Certified correlations of the spin-½ Ising chain with a field along z and a field along x

Each site n ∈ ℤ has a spin Sₙ of length ½ (ħ = 1), and

H = Σₙ [SˣₙSˣₙ₊₁ − 0.5 Sᶻₙ − 0.75 Sˣₙ].

Bound the mean of O = SʸₙSʸₙ₊₁, averaged over n, in every ground state, and then other correlations.

Bounds are rounded outwards (lower ones down, upper ones up). Widths come from the printed bounds.

The spectrum of O runs from −0.25 to 0.25. A matrix-product state of bond dimension χ = 8 has energy at most U = −0.37404 per site. A ground state of H is a trial state for H + tΣₙO, so if that operator's energy is at least L(t), then t⟨O⟩ ≥ L(t) − U.

For t = 0.25, that operator is the sum of the translates of

K = 0.5 Sˣ₁Sˣ₂ + 0.5 Sˣ₂Sˣ₃ − 0.1 Sᶻ₁ − 0.3 Sᶻ₂ − 0.1 Sᶻ₃ − 0.18 Sˣ₁ − 0.39 Sˣ₂ − 0.18 Sˣ₃ + 0.125 Sʸ₁Sʸ₂ + 0.125 Sʸ₂Sʸ₃.

The lowest of the 8 levels of K is −0.3644. So ⟨O⟩ ≥ (−0.365 + 0.37404)/0.25 ≥ 0.036.

For t = −0.5, take

K = 0.5 Sˣ₁Sˣ₂ + 0.5 Sˣ₂Sˣ₃ − 0.5 Sᶻ₂ − 0.14 Sˣ₁ − 0.47 Sˣ₂ − 0.14 Sˣ₃ − 0.25 Sʸ₁Sʸ₂ − 0.25 Sʸ₂Sʸ₃.

The lowest of the 8 levels of K is −0.4199. So ⟨O⟩ ≤ (−0.420 + 0.37404)/(−0.5) ≤ 0.092.

Averaged over translations, any state's density matrix on S₁…S₆ has equal marginals on its first and last five spins. Minimizing the energy over all such matrices, at round values of t picked with hindsight from the optimization below, gives:

t | L(t) | ⟨O⟩
−0.2 | −0.3890 | ≤ 0.075
−0.1 | −0.3815 | ≤ 0.075
−0.05 | −0.3780 | ≤ 0.080
0.05 | −0.3714 | ≥ 0.052
0.1 | −0.3684 | ≥ 0.056
0.2 | −0.3628 | ≥ 0.056

With t optimized for each side, and shown rounded, the interval closes as follows. Each row rests on separate certificates, which are not printed. Widths are fractions of the operator's spectral range.

cluster | L(0) | best t (lower, upper) | ⟨O⟩ | width | time
S₁S₂ | −0.396 | 0.41, −0.78 | 0.048 to 0.201 | 31% | 0.03 s
S₁S₂S₃ | −0.3812 | 0.41, −0.50 | 0.048 to 0.092 | 8.8% | 0.04 s
S₁…S₄ | −0.3767 | 0.33, −0.29 | 0.049 to 0.083 | 6.8% | 0.06 s
S₁…S₅ | −0.37490 | 0.15, −0.16 | 0.054 to 0.076 | 4.4% | 0.1 s
S₁…S₆ | −0.37458 | 0.12, −0.133 | 0.057 to 0.074 | 3.4% | 0.5 s

Without any U, S₁…S₆ allows −0.25 to 0.25; with U = −0.353 (χ = 1), −0.002 to 0.116.

The same method bounds other means. The last two columns, from the density matrix that gives L(0) and from the trial state, are uncertified.

operator | spectral range | proved on S₁…S₆ | width | at L(0) | trial state
SˣₙSˣₙ₊₁ | 0.5 | −0.064 to −0.028 | 7.2% | −0.046 | −0.041
Sᶻₙ | 1 | 0.385 to 0.416 | 3.1% | 0.402 | 0.404
Sˣₙ | 1 | 0.151 to 0.190 | 3.9% | 0.170 | 0.174
SᶻₙSᶻₙ₊₁ | 0.5 | 0.157 to 0.182 | 5.0% | 0.170 | 0.173
SʸₙSʸₙ₊₁ | 0.5 | 0.057 to 0.074 | 3.4% | 0.066 | 0.067
SˣₙSˣₙ₊₂ | 0.5 | 0.058 to 0.089 | 6.2% | 0.073 | 0.065
SʸₙSʸₙ₊₂ | 0.5 | −0.021 to −0.0006 | 4.1% | −0.011 | −0.010
SˣₙSˣₙ₊₃ | 0.5 | −0.030 to 0.018 | 9.6% | −0.006 | 0.012
SᶻₙSᶻₙ₊₃ | 0.5 | 0.140 to 0.169 | 5.8% | 0.155 | 0.160

The sign of ⟨SˣₙSˣₙ₊₃⟩ stays open.